Casimir bounds for Mn₁₀ as a 10-site fragment of the triangular lattice

All 10 sites are Mn²⁺ (s = 5/2). H = Σ J Sᵢ·Sⱼ over 15 bonds (model values, cm⁻¹):
J = 6 on 1–2, 1–3, 2–3, 2–5, 2–6, 3–6, 3–7, 4–5, 4–9, 5–6, 5–9, 6–7, 7–8, 7–10, 8–10
Bound E₀, the lowest of its 6.0×10⁷ energies, by splitting H into solvable pieces.

Bounds, including those in the coupled state's steps, are rounded outwards (lower ones down, upper ones up). Gaps, the slack and its shares come from the printed numbers.

If H is a sum of pieces, E₀ is at least the sum of their lowest eigenvalues. S(A) sums the spins on the sites A, so S(A)² = Σ s(s+1) + 2Σ Sᵢ·Sⱼ. Two such spins of sizes a and b, coupled to c (written a ⊗ b → c), have S(A)·S(B) = [c(c+1) − a(a+1) − b(b+1)]/2. Images are under the 8 symmetries generated by (8 10) and (2 3)(4 8)(5 7)(9 10).

Minimizing each bond, E₀ ≥ −15×6×(5/2)×(5/2 + 1) = −787.5. That would need S₂·S(1,3,5,6) = −4×8.75 = −35, below its minimum −27.5.

A star is a site with some of its neighbours. A linear program shares the couplings among stars:
  3 S₂·S(1,3,5,6) ≥ −3×(5/2)×(10 + 1) = −82.5; likewise S₃·S(1,2,6,7)
  3 S₅·S(2,4,6,9) ≥ −3×(5/2)×(10 + 1) = −82.5; likewise S₇·S(3,6,8,10)
  3 S₆·S(2,3,5,7) ≥ −3×(5/2)×(10 + 1) = −82.5
  3 S₁·S(2,3) ≥ −3×(5/2)×(5 + 1) = −45
  3 S₄·S(5,9) ≥ −3×(5/2)×(5 + 1) = −45; likewise S₈·S(7,10), S₉·S(4,5) and S₁₀·S(7,8)
Pairs in several pieces get their full J: 2×3 = 6 on 1–2, 2–3, 2–5, 2–6, 4–5, 4–9, 5–6 (and pairs equivalent by symmetry). So E₀ ≥ −2×82.5 − 2×82.5 − 82.5 − 45 − 4×45 = −637.5. No weights do better: ⟨Sᵢ·Sⱼ⟩ = −7.5 on 1–2, 1–3, 2–5, 3–7, 5–6, 6–7; −6.25 on 2–3, 2–6, 3–6, 4–5, 5–9, 7–8, 7–10; −8.75 on 4–9, 8–10 obeys all such inequalities at this energy. But it makes S(1,2,3)² = 26.25 + 2×(−2×7.5 − 6.25) = −16.25, below its minimum 0.75.

Adding triangles:
  3 S(1,2,3)² ≥ 3×(1/2)×(3/2) = 2.25
  3 S(2,5,6)² ≥ 3×(1/2)×(3/2) = 2.25; likewise S(3,6,7)²
  3 S(4,5,9)² ≥ 3×(1/2)×(3/2) = 2.25; likewise S(7,8,10)²
Subtract the squares' s(s+1) terms, 45×8.75 = 393.75. So E₀ ≥ 2.25 + 2×2.25 + 2×2.25 − 393.75 = −382.5. Bicliques such as S(1,6)·S(2,3) gain nothing.

S(A)², S(B)² and S(A)·S(B) commute, so mixed pieces are solvable too, bonded or not:
  −(6/11) S(4,9)·S(2,6,7,8,10) + (3/11) S(4,9)² + (3/11) S(2,6,7,8,10)² is least at 0 ⊗ 1/2 → 1/2: −(6/11)×0 + (3/11)×0 + (3/11)×(3/4) = 9/44 [2 images]
  −(12/11) S(1,2,3)·S(4,5,9) + (15/22) S(1,2,3)² + (6/11) S(4,5,9)² is least at 1/2 ⊗ 1/2 → 1: −(12/11)×(1/4) + (15/22)×(3/4) + (6/11)×(3/4) = 57/88 [2 images]
  −(24/11) S₆·S(1,4,8,9,10) + (6/11) S(1,4,8,9,10)² is least at 5/2 ⊗ 9/2 → 7: −(24/11)×(45/4) + (6/11)×(99/4) = −243/22
  (24/11) S₂·S(1,3,5,6) + (6/11) S(1,3,5,6)² is least at 5/2 ⊗ 5 → 5/2: (24/11)×(−15) + (6/11)×30 = −180/11 [2 images]
  −(6/11) S₂·S(3,4,7,9) + (3/11) S(3,4,7,9)² is least at 5/2 ⊗ 2 → 9/2: −(6/11)×5 + (3/11)×6 = −12/11 [2 images]
  (48/11) S₅·S(2,4,6,9) + (12/11) S(2,4,6,9)² is least at 5/2 ⊗ 5 → 5/2: (48/11)×(−15) + (12/11)×30 = −360/11 [2 images]
Pairs in several pieces get their full J: 24/11 + 2×15/11 + 12/11 = 6 on 1–2; 12/11 − 12/11 = 0 on 1–4, 1–5; 2×12/11 − 24/11 = 0 on 1–6; 2×24/11 + 2×15/11 − 2×6/11 = 6 on 2–3; 24/11 − 2×6/11 − 12/11 = 0 on 2–4; 48/11 + 24/11 + 6/11 − 12/11 = 6 on 2–5; 2×24/11 + 12/11 + 6/11 = 6 on 2–6; 12/11 + 6/11 − 6/11 − 12/11 = 0 on 2–7; 2×6/11 − 12/11 = 0 on 2–8; 48/11 + 12/11 + 6/11 = 6 on 4–5, 5–6; 24/11 + 6/11 − 6/11 − 24/11 = 0 on 4–6; 6/11 − 6/11 = 0 on 4–7; 12/11 − 2×6/11 = 0 on 4–8; 24/11 + 2×12/11 + 3×6/11 = 6 on 4–9 (and pairs equivalent by symmetry). Subtract the squares' s(s+1) terms, (321/11)×(35/4) = 11235/44. So E₀ ≥ 2×9/44 + 2×57/88 − 243/22 − 2×180/11 − 2×12/11 − 2×360/11 − 11235/44 = −8031/22.

Any state's mean energy bounds E₀ from above. A collinear state with 2, 4, 7 down frustrates 1–3, 3–6, 5–6, 5–9, 8–10 and gives −10×37.5 + 5×37.5 = −187.5. In a coupled state Sᵢ acts as gᵢS(A) (projection theorem), with g = 1 at first. Joining A to B adds the energy K times the product S(A)·S(B), where K = Σ J gᵢgⱼ over the bonds between them:
  Align S(1,6) to 5: g = 1/2.
  S₄ with S₉, 5/2 ⊗ 5/2 → 1: product (2 − 8.75 − 8.75)/2 = −7.75, K = 6, energy −46.5; g scales by 1/2 and 1/2.
  S₈ with S₁₀, 5/2 ⊗ 5/2 → 2: product (6 − 8.75 − 8.75)/2 = −5.75, K = 6, energy −34.5; g scales by 1/2 and 1/2.
  S(4,9) with S₅, 1 ⊗ 5/2 → 3/2: product (3.75 − 2 − 8.75)/2 = −3.5, K = 2×6×(1/2) = 6, energy −21; g scales by (2 − 3.5)/3.75 = −2/5 and 7/5.
  S₃ with S(4,5,9), 5/2 ⊗ 3/2 → 4: product (20 − 8.75 − 3.75)/2 = 3.75, K = 0, energy 0; g scales by (8.75 + 3.75)/20 = 5/8 and 3/8.
  S(1,6) with S(3,4,5,9), 5 ⊗ 4 → 4: product (20 − 30 − 20)/2 = −15, K = 2×6×(1/2)×(5/8) + 6×(1/2)×(21/40) = 5.325, energy −79.875; g scales by (30 − 15)/20 = 3/4 and 1/4.
  S(1,3,4,5,6,9) with S₂, 4 ⊗ 5/2 → 3/2: product (3.75 − 20 − 8.75)/2 = −12.5, K = 2×6×(3/8) + 6×(5/32) + 6×(21/160) = 6.225, energy −77.8125; g scales by (20 − 12.5)/3.75 = 2 and −1.
  S(1…6,9) with S(8,10), 3/2 ⊗ 2 → 7/2: product (15.75 − 3.75 − 6)/2 = 3, K = 0, energy 0; g scales by (3.75 + 3)/15.75 = 3/7 and 4/7.
  S(1…6,8,9,10) with S₇, 7/2 ⊗ 5/2 → 1: product (2 − 15.75 − 8.75)/2 = −11.25, K = 6×(15/112) + 6×(9/28) + 2×6×(2/7) = 345/56, energy < −69.308.
So E₀ ≤ −46.5 − 34.5 − 21 − 79.875 − 77.8125 − 69.308 < −328.99, with S = 1.

method | certified E₀ | relative gap to −344.21
15 bonds | ≥ −787.50 | 129%
+ 60 stars | ≥ −637.50 | 85%
+ 6 triangles | ≥ −382.50 | 11%
+ 3 bicliques | ≥ −382.50 | 11%
11 pieces as above | ≥ −365.05 | 6.1%
best mixed pieces found (0.9 s) | ≥ −363.37 | 5.6%
SDP, ⟨O†O⟩ ≥ 0 for O linear in the spins (17 moments, <0.1 s) | ≥ −393.76 | 14%
SDP, O quadratic (290 moments, 0.2 s) | ≥ −351.79 | 2.2%
collinear | ≤ −187.50 | 46%
coupled | ≤ −328.99 | 4.4%
matrix-product state (80 multiplets kept, S = 1, 3 s) | ≤ −344.21 | 0

Uncertified ⟨Sᵢ·Sⱼ⟩, averaged over images, in the matrix-product state (coupled state in brackets): −4.85 (−4.69) on 1–2, −1.79 (−1.95) on 2–3, −3.17 (−1.57) on 2–5, −3.82 (−4.69) on 2–6, −3.21 (−2.48) on 4–5, −5.75 (−6.75) on 4–9, −3.78 (−3.78) on 5–6. The last split's slack, −344.21 + 365.05 = 20.84, divides among its pieces by how far their means in that state (from unrounded correlations) exceed their minima:
piece | mean | minimum | share with images
−(12/11) S(1,2,3)·S(4,5,9) + (15/22) S(1,2,3)² + (6/11) S(4,5,9)² | 3.76 | 57/88 | 30%
(48/11) S₅·S(2,4,6,9) + (12/11) S(2,4,6,9)² | −30.8 | −360/11 | 18%
−(6/11) S(4,9)·S(2,6,7,8,10) + (3/11) S(4,9)² + (3/11) S(2,6,7,8,10)² | 1.9 | 9/44 | 16%
−(6/11) S₂·S(3,4,7,9) + (3/11) S(3,4,7,9)² | 0.53 | −12/11 | 16%
(24/11) S₂·S(1,3,5,6) + (6/11) S(1,3,5,6)² | −15.25 | −180/11 | 11%
−(24/11) S₆·S(1,4,8,9,10) + (6/11) S(1,4,8,9,10)² | −9.2 | −243/22 | 9%